Staging in an intercalation compound, with V₂, V₃, V₄, V₅, V₆, W and μ

Each gallery of an infinite layered host is empty or full, n = 0 or 1, and full galleries must be at least 2 apart. The energy is the sum over i of w = V₂nᵢ₋₂nᵢ + V₃nᵢ₋₃nᵢ + V₄nᵢ₋₄nᵢ + V₅nᵢ₋₅nᵢ + V₆nᵢ₋₆nᵢ + Wnᵢ₋₄nᵢ₋₂nᵢ − μnᵢ. Bound the least energy per gallery, E₀, over all sequences, for (V₂, V₃, V₄, V₅, V₆, W, μ) = (−2, 2, 1, 2, 1, 2, 4), (−1, 2, −1, 1, 2, 2, 1), (7, 5, 1, −6, −7, 5, 15) and (−3, 2, 2, 2, 1, 2, 3).

A sequence is a walk v → v′ on 21 states, the last six symbols, and w(x) is the cost of appending x, with × if that is forbidden. For any function u, u(v′) − u(v) telescopes, so E₀ ≥ min [w + u(v′) − u(v)] over all steps. Any cycle's mean cost is an upper bound, and the best u reaches the minimum mean cycle.

For (−2, 2, 1, 2, 1, 2, 4), no step is cheaper than appending 1 to 000010, so E₀ ≥ −2 − 4 = −6. Let fₖ(v) = min [w + fₖ₋₁(v′)], with f₀ = 0, be the least cost of k steps from v.

v | w(0) | w(1) | f₁ | f₂ | f₃ | f₄ | f₅ | f₆ | f₇
000000 | 0 | −4 | −4 | −4 | −10 | −10 | −13 | −13 | −15
000001 | 0 | × | 0 | −6 | −6 | −9 | −9 | −11 | −11
000010 | 0 | −6 | −6 | −6 | −9 | −9 | −11 | −11 | −13
000100 | 0 | −2 | −2 | −3 | −6 | −8 | −9 | −11 | −11
000101 | 0 | × | 0 | −3 | −3 | −5 | −5 | −7 | −8
001000 | 0 | −3 | −3 | −3 | −8 | −8 | −11 | −11 | −13
001001 | 0 | × | 0 | −4 | −4 | −7 | −7 | −9 | −9
001010 | 0 | −3 | −3 | −3 | −5 | −5 | −7 | −8 | −10
010000 | 0 | −2 | −2 | −3 | −8 | −9 | −11 | −12 | −13
010001 | 0 | × | 0 | −5 | −5 | −8 | −8 | −10 | −10
010010 | 0 | −4 | −4 | −4 | −7 | −7 | −9 | −9 | −11
010100 | 0 | 0 | 0 | −2 | −4 | −7 | −8 | −10 | −11
010101 | 0 | × | 0 | −2 | −2 | −4 | −4 | −7 | −8
100000 | 0 | −3 | −3 | −4 | −9 | −10 | −12 | −13 | −14
100001 | 0 | × | 0 | −6 | −6 | −9 | −9 | −11 | −11
100010 | 0 | −5 | −5 | −5 | −8 | −8 | −10 | −10 | −12
100100 | 0 | −1 | −1 | −3 | −5 | −8 | −8 | −11 | −11
100101 | 0 | × | 0 | −3 | −3 | −5 | −5 | −7 | −8
101000 | 0 | −2 | −2 | −2 | −7 | −8 | −10 | −11 | −12
101001 | 0 | × | 0 | −4 | −4 | −7 | −7 | −9 | −9
101010 | 0 | −2 | −2 | −2 | −4 | −4 | −7 | −8 | −10

Cutting the walk into free pieces of k steps gives E₀ ≥ min fₖ/k = −6, −3, −10/3, −5/2, −13/5, −13/6, −15/7. Karp's algorithm finds the cycle (00010101), which gives E₀ ≤ −5/4, leaving gaps of 380%, 140%, 167%, 100%, 108%, 73%, 71%. Gaps are relative to the full range of the energy per gallery, from the minimum to the maximum mean cycle, 5/4. Take u = min [fₖ + (5/4)k] over k = 0 to 7. Then no excess Δ = w + u(v′) − u(v) + 5/4 is negative:

v | u | Δ(0) | Δ(1)
000000 | −27/4 | 5/4 | 0
000001 | −4 | 0 | ×
000010 | −21/4 | 3 | 0
000100 | −7/2 | 0 | 3/4
000101 | −1/2 | 0 | ×
001000 | −19/4 | 5/4 | 0
001001 | −2 | 0 | ×
001010 | −7/4 | 1/2 | 0
010000 | −19/4 | 1/4 | 0
010001 | −3 | 0 | ×
010010 | −13/4 | 1 | 0
010100 | −5/2 | 0 | 7/4
010101 | 0 | 0 | ×
100000 | −23/4 | 1/4 | 0
100001 | −4 | 0 | ×
100010 | −17/4 | 2 | 0
100100 | −7/2 | 0 | 7/4
100101 | −1/2 | 0 | ×
101000 | −15/4 | 1/4 | 0
101001 | −2 | 0 | ×
101010 | −5/4 | 0 | 1/2

Δ vanishes along 010101 → 101010 → 010100 → 101000 → 010001 → 100010 → 000101 → 001010 → 010101, which repeats (00010101), with spacings 4, 2 and 2, so E₀ = (2V₂ + 2V₄ + 2V₆ + W − 3μ)/8 = −5/4. No other cycle ties. A cheapest fault, …(00010101) 000010101 (00010101)…, pays 1/4 on 101000 → 010000. Now vary μ alone. As E₀ is concave, certificates at the crossings and limits (not shown) prove the whole table.

a ground state | E₀ | range
(0) | 0 | μ ≤ −1
(000000101) | (−2 − 2μ)/9 | −1 ≤ μ ≤ 13/5
(00000010101) | (−1 − 3μ)/11 | 13/5 ≤ μ ≤ 10/3
(00010101) | (2 − 3μ)/8 | 10/3 ≤ μ ≤ 6
(01) | (2 − μ)/2 | μ ≥ 6

For (−1, 2, −1, 1, 2, 2, 1), no step is cheaper than appending 1 to 000010, so E₀ ≥ −1 − 1 = −2.

v | w(0) | w(1) | f₁ | f₂ | f₃ | f₄
000000 | 0 | −1 | −1 | −1 | −3 | −3
000001 | 0 | × | 0 | −2 | −2 | −3
000010 | 0 | −2 | −2 | −2 | −3 | −3
000100 | 0 | 1 | 0 | −2 | −2 | −2
000101 | 0 | × | 0 | −1 | −1 | −1
001000 | 0 | −2 | −2 | −2 | −2 | −2
001001 | 0 | × | 0 | −1 | −1 | −2
001010 | 0 | −1 | −1 | −1 | −1 | −1
010000 | 0 | 0 | 0 | 0 | −2 | −2
010001 | 0 | × | 0 | 0 | 0 | −2
010010 | 0 | −1 | −1 | −1 | −2 | −2
010100 | 0 | 2 | 0 | 0 | 0 | 0
010101 | 0 | × | 0 | 0 | 0 | 0
100000 | 0 | 1 | 0 | −1 | −1 | −3
100001 | 0 | × | 0 | −2 | −2 | −3
100010 | 0 | 0 | 0 | 0 | −2 | −2
100100 | 0 | 3 | 0 | −2 | −2 | −2
100101 | 0 | × | 0 | −1 | −1 | −1
101000 | 0 | 0 | 0 | 0 | 0 | −2
101001 | 0 | × | 0 | −1 | −1 | −2
101010 | 0 | 1 | 0 | 0 | 0 | 0

So E₀ ≥ min fₖ/k = −2, −1, −1, −3/4. Karp's algorithm finds the cycle (0001), which gives E₀ ≤ −1/2, leaving gaps of 100%, 33%, 33%, 17%. Gaps are relative to the full range, 3/2. Take u = min [fₖ + (1/2)k] over k = 0 to 4. Then no excess Δ = w + u(v′) − u(v) + 1/2 is negative:

v | u | Δ(0) | Δ(1)
000000 | −3/2 | 1/2 | 0
000001 | −1 | 0 | ×
000010 | −3/2 | 1 | 0
000100 | −1 | 0 | 5/2
000101 | 0 | 0 | ×
001000 | −3/2 | 3/2 | 0
001001 | 0 | 0 | ×
001010 | −1/2 | 1 | 0
010000 | −1/2 | 0 | 0
010001 | 0 | 0 | ×
010010 | −1/2 | 0 | 0
010100 | 0 | 1/2 | 5/2
010101 | 0 | 1/2 | ×
100000 | −1 | 0 | 3/2
100001 | −1 | 0 | ×
100010 | −1/2 | 0 | 1
100100 | −1 | 0 | 9/2
100101 | 0 | 0 | ×
101000 | 0 | 0 | 1/2
101001 | 0 | 0 | ×
101010 | 0 | 1/2 | 3/2

Δ vanishes along 010001 → 100010 → 000100 → 001000 → 010001, which repeats (0001), which is stage 4, so E₀ = (V₄ − μ)/4 = −1/2. No other cycle ties. A cheapest fault, …(0001) 0010001 (0001)…, pays 5/2 on 000100 → 001001. Now vary μ alone.

a ground state | E₀ | range
(0) | 0 | μ ≤ −1
(0001) | (−1 − μ)/4 | −1 ≤ μ ≤ 3
(000010101) | −μ/3 | 3 ≤ μ ≤ 9/2
(0010101) | (3 − 3μ)/7 | 9/2 ≤ μ ≤ 8
(01) | (2 − μ)/2 | μ ≥ 8

For (7, 5, 1, −6, −7, 5, 15), no step is cheaper than appending 1 to 100000, so E₀ ≥ −7 − 15 = −22.

v | w(0) | w(1) | f₁ | f₂ | f₃ | f₄
000000 | 0 | −15 | −15 | −15 | −23 | −25
000001 | 0 | × | 0 | −8 | −10 | −14
000010 | 0 | −8 | −8 | −10 | −14 | −24
000100 | 0 | −10 | −10 | −14 | −24 | −29
000101 | 0 | × | 0 | −2 | −16 | −21
001000 | 0 | −14 | −14 | −21 | −29 | −29
001001 | 0 | × | 0 | −14 | −17 | −17
001010 | 0 | −2 | −2 | −16 | −21 | −30
010000 | 0 | −21 | −21 | −22 | −29 | −31
010001 | 0 | × | 0 | −15 | −15 | −17
010010 | 0 | −14 | −14 | −17 | −17 | −31
010100 | 0 | −16 | −16 | −21 | −30 | −36
010101 | 0 | × | 0 | −9 | −16 | −21
100000 | 0 | −22 | −22 | −22 | −30 | −32
100001 | 0 | × | 0 | −8 | −10 | −14
100010 | 0 | −15 | −15 | −15 | −17 | −31
100100 | 0 | −17 | −17 | −17 | −31 | −34
100101 | 0 | × | 0 | −2 | −16 | −21
101000 | 0 | −21 | −21 | −21 | −36 | −36
101001 | 0 | × | 0 | −14 | −17 | −17
101010 | 0 | −9 | −9 | −16 | −21 | −30

So E₀ ≥ min fₖ/k = −22, −11, −12, −9. Karp's algorithm finds the cycle (00101), which gives E₀ ≤ −6, leaving gaps of 267%, 83%, 100%, 50%. Gaps are relative to the full range, 6. Take u = min [fₖ + 6k] over k = 0 to 4. Then no excess Δ = w + u(v′) − u(v) + 6 is negative:

v | u | Δ(0) | Δ(1)
000000 | −9 | 6 | 0
000001 | 0 | 4 | ×
000010 | −2 | 2 | 0
000100 | −6 | 1 | 0
000101 | 0 | 0 | ×
001000 | −11 | 2 | 0
001001 | −2 | 0 | ×
001010 | −6 | 0 | 10
010000 | −15 | 5 | 0
010001 | −3 | 0 | ×
010010 | −8 | 1 | 0
010100 | −12 | 0 | 0
010101 | 0 | 0 | ×
100000 | −16 | 13 | 0
100001 | 0 | 4 | ×
100010 | −9 | 9 | 0
100100 | −13 | 8 | 0
100101 | 0 | 0 | ×
101000 | −18 | 9 | 0
101001 | −2 | 0 | ×
101010 | −6 | 0 | 3

Δ vanishes along 100101 → 001010 → 010100 → 101001 → 010010 → 100101, which repeats (00101), with spacings 3 and 2, so E₀ = (V₂ + V₃ + 2V₅ − 2μ)/5 = −6. Other cycles, such as (000101), have no excess either. In all, 10 steps on 9 states lie on such cycles. The largest eigenvalue of their adjacency matrix is the root 1.1347 of x⁶ − x − 1, whose logarithm, 0.126, is the residual entropy per gallery. Now vary μ alone.

a ground state | E₀ | range
(0) | 0 | μ ≤ −7
(000001) | (−7 − μ)/6 | −7 ≤ μ ≤ −1
(00001) | (−6 − μ)/5 | −1 ≤ μ ≤ 3/2
(000101) | (−3 − μ)/3 | 3/2 ≤ μ ≤ 15
(00101) | −2μ/5 | 15 ≤ μ ≤ 30
(01) | (6 − μ)/2 | μ ≥ 30

For (−3, 2, 2, 2, 1, 2, 3), no step is cheaper than appending 1 to 000010, so E₀ ≥ −3 − 3 = −6.

v | w(0) | w(1) | f₁ | f₂ | f₃ | f₄ | f₅ | f₆
000000 | 0 | −3 | −3 | −3 | −9 | −9 | −11 | −11
000001 | 0 | × | 0 | −6 | −6 | −8 | −8 | −9
000010 | 0 | −6 | −6 | −6 | −8 | −8 | −9 | −9
000100 | 0 | −1 | −1 | −1 | −5 | −6 | −7 | −8
000101 | 0 | × | 0 | −2 | −2 | −3 | −3 | −5
001000 | 0 | −1 | −1 | −1 | −6 | −7 | −8 | −9
001001 | 0 | × | 0 | −4 | −4 | −6 | −6 | −7
001010 | 0 | −2 | −2 | −2 | −3 | −3 | −5 | −7
010000 | 0 | −1 | −1 | −2 | −7 | −8 | −9 | −10
010001 | 0 | × | 0 | −5 | −5 | −7 | −7 | −8
010010 | 0 | −4 | −4 | −4 | −6 | −6 | −7 | −7
010100 | 0 | 1 | 0 | 0 | −3 | −5 | −7 | −8
010101 | 0 | × | 0 | −1 | −1 | −2 | −3 | −5
100000 | 0 | −2 | −2 | −3 | −8 | −9 | −10 | −11
100001 | 0 | × | 0 | −6 | −6 | −8 | −8 | −9
100010 | 0 | −5 | −5 | −5 | −7 | −7 | −8 | −8
100100 | 0 | 0 | 0 | −1 | −4 | −6 | −7 | −8
100101 | 0 | × | 0 | −2 | −2 | −3 | −3 | −5
101000 | 0 | 0 | 0 | −1 | −5 | −7 | −8 | −9
101001 | 0 | × | 0 | −4 | −4 | −6 | −6 | −7
101010 | 0 | −1 | −1 | −1 | −2 | −3 | −5 | −7

So E₀ ≥ min fₖ/k = −6, −3, −3, −9/4, −11/5, −11/6. Karp's algorithm finds the cycle (0000101), which gives E₀ ≤ −1, leaving gaps of 500%, 200%, 200%, 125%, 120%, 83%. Gaps are relative to the full range, 1. Take u = min [fₖ + k] over k = 0 to 6. Then no excess Δ = w + u(v′) − u(v) + 1 is negative:

v | u | Δ(0) | Δ(1)
000000 | −6 | 1 | 0
000001 | −4 | 0 | ×
000010 | −5 | 4 | 0
000100 | −2 | 0 | 0
000101 | 0 | 0 | ×
001000 | −3 | 0 | 0
001001 | −2 | 0 | ×
001010 | −1 | 0 | 0
010000 | −4 | 0 | 0
010001 | −3 | 0 | ×
010010 | −3 | 2 | 0
010100 | −2 | 0 | 2
010101 | 0 | 0 | ×
100000 | −5 | 0 | 0
100001 | −4 | 0 | ×
100010 | −4 | 3 | 0
100100 | −2 | 0 | 1
100101 | 0 | 0 | ×
101000 | −3 | 0 | 1
101001 | −2 | 0 | ×
101010 | −1 | 0 | 1

Δ vanishes along 000101 → 001010 → 010100 → 101000 → 010000 → 100001 → 000010 → 000101, which repeats (0000101), with spacings 5 and 2, so E₀ = (V₂ + V₅ − 2μ)/7 = −1. Other cycles, such as (00000101), (000000101) and (000010101), have no excess either. In all, 15 steps on 12 states lie on such cycles. The largest eigenvalue of their adjacency matrix is the root 1.2249 of x¹¹ − x⁴ − x³ − 2x² − x − 1, whose logarithm, 0.203, is the residual entropy per gallery. Now vary V₄ alone.

a ground state | E₀ | range
(01) | (V₄ − 3)/2 | V₄ ≤ 1/2
(00010101) | (2V₄ − 11)/8 | 1/2 ≤ V₄ ≤ 11/10
(000010101) | (V₄ − 11)/9 | 11/10 ≤ V₄ ≤ 2
(0000101) | −1 | V₄ ≥ 2